Lower bounds from smaller clusters, for an exciton on a neutral double donor with hole mass 1 and electron mass 12 in a plane

Five point charges move in a continuous plane, with H = Σ pᵢ²/2mᵢ + Σᵢ<ⱼ qᵢqⱼ/rᵢⱼ and ħ = 1. Particles 1 to 5 have charges +2, −1, −1, −1, +1 and masses ∞, 12, 12, 12, 1. E is the bottom of the spectrum. No exclusion principle is imposed, as if identical particles were bosons or all had different internal states. Labels such as 12 name groups of particles. Bound E by splitting H.

Bounds are rounded outwards (lower ones down, upper ones up). Gaps, and percentages of them, come from the printed numbers.

If H is split into pieces, E is at least the sum of their ground energies. An attraction −g/r with kinetic energy νk²/2, where the momentum k is conjugate to the separation, has the ground energy −2g²/ν. An isolated pair has ν = 1/mᵢ + 1/mⱼ:
attracting pairs | g | ν | energy alone
12, 13, 14 | 2 | 1/12 | −96
25, 35, 45 | 1 | 13/12 | −24/13

Drop the repulsions (15, 23, 24, 34) and divide each particle's kinetic energy equally among its attractions. Rounded down, the pairs get ν₁₂ = ν₁₃ = ν₁₄ = 1/24; ν₂₅ = ν₃₅ = ν₄₅ = 0.375, so E ≥ −2[3 × 4/(1/24) + 3 × 1/0.375] = −592.00. Better, particle 2 gives all to 12; 3 gives all to 13; 4 gives all to 14; 5 gives 1/3 to 25, 1/3 to 35 and 1/3 to 45. Then ν₁₂ = ν₁₃ = ν₁₄ = 1/12; ν₂₅ = ν₃₅ = ν₄₅ = 1/3, and E ≥ −2[3 × 4/(1/12) + 3 × 1/(1/3)] = −306.00. Letting each k mix in the other particles' momenta was found to gain under 2%.

A triple can also keep part of a repulsion. Each takes a positive part of the kinetic form, which fixes its three ν (rounded here, with their shares of the isolated values; the rest of each is spent in triples that lack that pair). Its energy is at least inf (hφ)/φ for its Hamiltonian h and any φ > 0 (Barta). Here log φ is a polynomial of 255 terms in compactified distances, and Bernstein expansions verify the infimum. With optimized shares:
123 (and likewise 124, 134): potential −0.94/r₁₂ − 0.94/r₁₃ + 1/r₂₃, with ν₁₂ = 0.03852 (46%), ν₁₃ = 0.03852 (46%), ν₂₃ = 0.07185 (43%). Its pair 12 alone would have −45.88, and the triple is above −49.985.
125 (and likewise 135, 145): potential −0.12/r₁₂ − 1/r₂₅ + (2/3)/r₁₅, with ν₁₂ = 0.006225 (7.5%), ν₂₅ = 0.373366 (34%), ν₁₅ = 0.329684 (33%). Its pair 25 alone would have −5.357, and the triple is above −5.749.
No attraction goes to 235, 245 or 345. So E ≥ −3 × 49.985 − 3 × 5.749 ≥ −167.21.

From above, 300 correlated Gaussians give E ≤ −157.17, in ball arithmetic. Relative to that energy:
pieces | E ≥ | gap | seconds
pairs, equal shares | −592.00 | 277% | –
pairs, tuned shares | −306.00 | 95% | –
triples | −167.21 | 6.4% | 63
Thus −167.21 ≤ E ≤ −157.17, from the row for triples. Triples close 93% of the gap that pairs leave.

The rest is uncertified. The triples' own trial energies add up to −164.44, so up to about 28% of their gap comes from bounding them, and the rest from the splitting. With the repulsions dropped, the best triples would give about −304. In the Gaussian state the repulsion is 7.52 (15) and 96.3 (23, 24, 34), or 70% of the pairs' gap of 148.83. Each triple's mean in that state exceeds its bound. The last column is the loss, relative to |E|, of the best splitting without that triple and its copies.
triple | mean | excess, over all copies | loss without it
123 (×3) | −47.460 | 7.575 | 79%
125 (×3) | −4.933 | 2.448 | 7.6%

The relaxations' optimal ⟨1/r⟩, beside the Gaussian state's:
pairs | coupling | triples' optimum | Gaussians
12, 13, 14 | −2 | 67 | 67.8
15 | +2 | 3.6 | 3.76
23, 24, 34 | +1 | 26 | 32.1
25, 35, 45 | −1 | 5.1 | 3.78